Ground-space overlaps and the gap of a 4-state chain with a matrix-product ground state

On an infinite chain with the states |0⟩, |1⟩, |2⟩, |3⟩, Ω has amplitudes ⋯A(s₁)A(s₂)⋯, where
A(0) = [[0,0], [1,1]]
A(1) = [[1,1], [0,1]]
A(2) = [[0,1], [−1,−1]]
A(3) = [[1,−1], [1,1]]
In H = Σhᵢ, each h projects 2 adjacent sites on the kernel of their density matrix in Ω. Bound the bulk gap Δ.

All bounds are rounded outwards (lower ones down, upper ones up). Percentages come from the printed bounds.

The entries of A(s₁)A(s₂) give the 2-site states that occur in Ω:
(1,1): |10⟩ + |11⟩ − |12⟩ + 2|13⟩ + |20⟩ − |22⟩ + |23⟩ − |30⟩ + |31⟩ + |32⟩
(1,2): |10⟩ + 2|11⟩ + |20⟩ + |21⟩ − |22⟩ + |23⟩ − |30⟩ + 2|32⟩ − 2|33⟩
(2,1): |00⟩ + |01⟩ − |02⟩ + 2|03⟩ + |10⟩ − |12⟩ + |13⟩ − |20⟩ − |21⟩ + |22⟩ − 2|23⟩ + |30⟩ + |31⟩ − |32⟩ + 2|33⟩
(2,2): |00⟩ + 2|01⟩ + |10⟩ + |11⟩ − |12⟩ + |13⟩ − |20⟩ − 2|21⟩ + |30⟩ + 2|31⟩
They span 4 of 16 dimensions. Products of length 1 span all 2×2 matrices and 2 sites have exactly 4 zero-energy states. So on any longer stretch those differ only by their end indices, and Ω is the infinite chain's only one.

Lower bounds. Let εₘ be the least nonzero level of m consecutive terms with open ends. Terms more than 1 apart commute, so their products are ≥ 0, and ‖h‖ ≤ 1. Squaring the block and adding its translates, as Knabe did, then gives Δ ≥ (mεₘ − 1)/(m − 1), which no length below makes positive. A semidefinite program also finds a γ for which H² − γH splits into positive m-term pieces and positive distant products, so Δ ≥ γ.
m | largest matrix | εₘ ≥ | unknowns in the program | γ | seconds
2 | 64 | 0.1569 | 78 | fails (≈ −0.13) | 0.06
3 | 256 | 0.1107 | 1830 | 0.0255 | 5
4 | 1024 | 0.0886 | – | not run | 1

The transfer map E(X) = ΣA(s)XA(s)ᵀ is [[2,0,0,3], [1,2,−2,−1], [1,−2,2,−1], [3,3,3,4]] on X₁₁,X₁₂,X₂₁,X₂₂. From (x − 4)(x − 6)(x² + 5) = 0 its top eigenvalue is λ = 6, with left eigenvector L = [[2,1], [1,2]] and right R = [[18,−1], [−1,24]]. The next in modulus is 4, so the correlation length is 2.47.

Inner products of n-site ground states are entries of Eⁿ:
E²: [[13,9,9,18], [−1,5,−11,−1], [−1,−11,5,−1], [24,12,12,19]]
E³: [[98,54,54,93], [−11,29,−35,−1], [−11,−35,29,−1], [129,57,57,124]]
E⁴: [[583,279,279,558], [−31,125,−131,−31], [−31,−131,125,−31], [744,372,372,769]]
E⁵: [[3398,1674,1674,3423], [−161,419,−605,−211], [−161,−605,419,−211], [4539,2307,2307,4564]]
They fix δ = ‖G_XY G_YZ − G_XYZ‖, where G projects on the zero-energy states of adjacent stretches X, Y, Z. Following Fannes, Nachtergaele and Werner, cover the chain by blocks XY of m terms, s = |X| = |Z| sites apart. Each is at least εₘ(1 − G), and those projectors add up to an operator with gap at least 1 − 2δ. Averaging over the s placements gives Δ ≥ (s/m)εₘ(1 − 2δ):
2+1+2 sites: δ ≤ 0.844, no bound
2+2+2 sites: δ ≤ 0.508, no bound
3+2+3 sites: δ ≤ 0.531, no bound
Longer blocks need no diagonalization, as H_XYZ ≥ (H_XY + H_YZ)/2 has at least (1 − δ)/2 times the gap of its parts. On 2+3+2 sites δ ≤ 0.283, so ε₆ ≥ 0.0317. Then 4+3+4 sites have δ ≤ 0.328, so Δ ≥ (4/6)·0.0317·0.344 ≥ 0.00726.
Nachtergaele's martingale method instead sorts an excitation by the leftmost site Z at which it leaves the ground space. If YZ has n sites and m terms, X is infinite and δ√n < 1, then Δ ≥ εₘ(1 − δ√n)²/m:
∞+2+1 sites: δ ≤ 0.48, δ√3 ≤ 0.832, Δ ≥ 0.1569·0.168²/2 ≥ 0.00221
∞+3+1 sites: δ ≤ 0.282, δ√4 ≤ 0.564, Δ ≥ 0.1107·0.436²/3 ≥ 0.00701
∞+4+1 sites: δ ≤ 0.166, δ√5 ≤ 0.372, Δ ≥ 0.0886·0.628²/4 ≥ 0.00873

One site has density matrix [[80,86,−57,74], [86,174,−16,49], [−57,−16,82,−101], [74,49,−101,156]]/492. A single mode Σₓe^(ikx)(Oₓ − ⟨O⟩)Ω is orthogonal to Ω, so Δ is at most its energy f/S, where f and S are the Fourier sums over all x of ⟨O₀†HOₓ⟩ and of the connected Cₓ = ⟨O₀†Oₓ⟩. Cₓ and S come from unrounded values. The 9 best distinct bounds from the |s⟩⟨t|, with k the best multiple of π/2 or π/3 for each O:
O | ⟨O⟩ | C₀, C₁, C₂ | f | k | S | Δ ≤
|0⟩⟨1| | 43/246 | 0.323, 0.0335, 0.0131 | 0.447 − 0.0328 cos k | 0 | 0.447 | 0.927
|1⟩⟨0| | 43/246 | 0.132, 0.0335, 0.0131 | 0.1478 + 0.03775 cos k | 0 | 0.2555 | 0.727
|1⟩⟨1| | 29/82 | 0.229, −37/15129, 0.0174 | 0.278 − 0.000380 cos k | π | 0.263 | 1.06
|1⟩⟨2| | −4/123 | 0.166, 0.0399, 0.0240 | 0.165 + 0.000703 cos k | 0 | 0.411 | 0.404
|1⟩⟨3| | 49/492 | 0.307, 0.0738, 0.0429 | 0.304 + 0.0103 cos k | 0 | 0.749 | 0.420
|2⟩⟨1| | −4/123 | 0.353, 0.0399, 0.0240 | 0.475 − 0.0320 cos k | 0 | 0.598 | 0.741
|3⟩⟨0| | 37/246 | 0.140, −56/5043, −79/40344 | 0.1705 − 0.02669 cos k | 0 | 0.1233 | 1.17
|3⟩⟨1| | 49/492 | 0.344, 0.0738, 0.0429 | 0.299 − 0.0165 cos k | 0 | 0.785 | 0.360
|3⟩⟨2| | −101/492 | 0.125, 0.00833, 0.00444 | 0.181 − 0.000434 cos k | 0 | 0.156 | 1.16
Optimizing a plane wave of one tensor that replaces the A's on 1, 2, 3, 4 sites (12, 48, 192, 768 parameters, 4 s) gives Δ ≤ 0.0349, 0.0333, 0.0331, 0.0331 at k = 0.

So 0.0255 ≤ Δ ≤ 0.0331, a width of 23% of the upper bound. Overlapping blocks reach 22% of the upper bound, and the martingale method 26%.